Heat-bath dynamics of the 5-state Potts chain

Each site of an infinite chain has one of the colours a, b, c, d, e. A configuration's weight has a factor 6 for each pair of equal neighbours and 4 for each a. At rate 1 each site is redrawn given all the others. Bound the generator's gap Δ in equilibrium.

All bounds are rounded outwards (lower ones down, upper ones up). The percentage width comes from the printed bounds.

Minus the generator is H = Σhᵢ, with projectors hᵢ = 1 − (conditional average over site i). In each context, with a dot for that site, the odds of a:b:c:d:e are
144:1:1:1:1 in a·a
24:6:1:1:1 in a·b b·a
24:1:6:1:1 in a·c c·a
24:1:1:6:1 in a·d d·a
24:1:1:1:6 in a·e e·a
4:36:1:1:1 in b·b
4:6:6:1:1 in b·c c·b
4:6:1:6:1 in b·d d·b
4:6:1:1:6 in b·e e·b
4:1:36:1:1 in c·c
4:1:6:6:1 in c·d d·c
4:1:6:1:6 in c·e e·c
4:1:1:36:1 in d·d
4:1:1:6:6 in d·e e·d
4:1:1:1:36 in e·e

Path coupling gives Δ ≥ κ if a one-site difference between two copies always heals faster, by κ, than it spreads. The difference heals at rate 1, and spreads at the total variation by which it shifts a neighbour's law. When the site beyond is a, b, c, d, e, that is:
difference | either side | worst total
a/b | 100/407, 310/473, 50/99, 50/99, 50/99 | 620/473
a/c | 100/407, 50/99, 310/473, 50/99, 50/99 | 620/473
a/d | 100/407, 50/99, 50/99, 310/473, 50/99 | 620/473
a/e | 100/407, 50/99, 50/99, 50/99, 310/473 | 620/473
b/c | 5/33, 65/129, 65/129, 5/18, 5/18 | 130/129
b/d | 5/33, 65/129, 5/18, 65/129, 5/18 | 130/129
b/e | 5/33, 65/129, 5/18, 5/18, 65/129 | 130/129
c/d | 5/33, 5/18, 65/129, 65/129, 5/18 | 130/129
c/e | 5/33, 5/18, 65/129, 5/18, 65/129 | 130/129
d/e | 5/33, 5/18, 5/18, 65/129, 65/129 | 130/129
So κ = 1 − 620/473 = −147/473, which fails.

H² is H plus anticommutators, and only nearby ones can be negative. They obey {hᵢ,hⱼ} ≥ −c(hᵢ + hⱼ), with c the largest canonical correlation below 1 between the two sites, given the rest. The leading cases, one for each nonzero value:
context | joint weights | c²
a··a | [[3456,24,24,24,24], [24,6,1,1,1], [24,1,6,1,1], [24,1,1,6,1], [24,1,1,1,6]] | (1089x − 25)³(165649x − 10000) = 0, x = 0.0604
a··b | [[576,144,24,24,24], [4,36,1,1,1], [4,6,6,1,1], [4,6,1,6,1], [4,6,1,1,6]] | 0.142
b··b | [[96,24,4,4,4], [24,216,6,6,6], [4,6,6,1,1], [4,6,1,6,1], [4,6,1,1,6]] | 0.415
b··c | [[96,4,24,4,4], [24,36,36,6,6], [4,1,36,1,1], [4,1,6,6,1], [4,1,6,1,6]] | 0.298
So c ≤ 0.645: H² ≥ (1 − 2c)H has coefficient −0.29 and fails.

The transfer matrix on a, b, c, d, e is [[24,1,1,1,1], [4,6,1,1,1], [4,1,6,1,1], [4,1,1,6,1], [4,1,1,1,6]]. From (x − 5)³(x − 8)(x − 25) = 0 its top eigenvalue is 25, with left vector (16, 1, 1, 1, 1) and right (4, 1, 1, 1, 1). So P(a) = 16/17, P(b) = 1/68, P(c) = 1/68, P(d) = 1/68, P(e) = 1/68.

Upper bounds. A test function Σₓe^(ikx)uₓ gives Δ ≤ f/S, its Dirichlet form over its variance, per site. Below, [w] is 1 where the string w occurs and 0 elsewhere. S is the Fourier sum of the covariances at all distances, and both come from unrounded values. The best few distinct bounds from each length of string, with k the best multiple of π/2 or π/3 for each u:
u | mean | covariance at distance 0, 1, … | k | S | f | Δ ≤
[a] | 16/17 | 16/289, 128/7225, 0.00567 | 0 | 528/4913 | 0.04438 | 0.413
[b] | 1/68 | 67/4624, 0.00331, 0.000796 | 0 | 0.0233 | 0.0128 | 0.550
[a] − [b] | 63/68 | 451/4624, 691/23120, 43/4624 | 0 | 0.184 | 0.0793 | 0.431
[b] − [c] | 0 | 1/34, 1/170, 1/850 | 0 | 3/68 | 0.02667 | 0.605
[aa] | 384/425 | 0.0872, 0.0510, 0.0163 | 0 | 0.2372 | 0.1135 | 0.479
[bb] | 3/850 | 0.00352, 0.000835, 0.000191 | 0 | 0.00569 | 0.00481 | 0.846
Optimizing u on 2, 3, 4 sites (20, 100, 500 parameters, 1 s) gives Δ ≤ 0.409, 0.399, 0.396 at k = 0.

Lower bounds. Let εₘ be the least nonzero level of m consecutive terms with the worst fixed boundary. Terms more than 1 apart commute, so their products are ≥ 0, and ‖h‖ ≤ 1. Squaring the block and adding its translates, as Knabe did, then gives Δ ≥ (mεₘ − 1)/(m − 1), which no length below makes positive. A semidefinite program also finds a γ for which H² − γH splits into positive m-term pieces and positive distant products, so Δ ≥ γ.
m | largest matrix | εₘ ≥ | that boundary | unknowns in the program | γ | seconds
2 | 25 | 0.3556 | b…b | 250 | 0.0338 | 0.2
3 | 125 | 0.2472 | b…b | 7500 | 0.219 | 70

So 0.219 ≤ Δ ≤ 0.396, a width of 45% of the upper bound.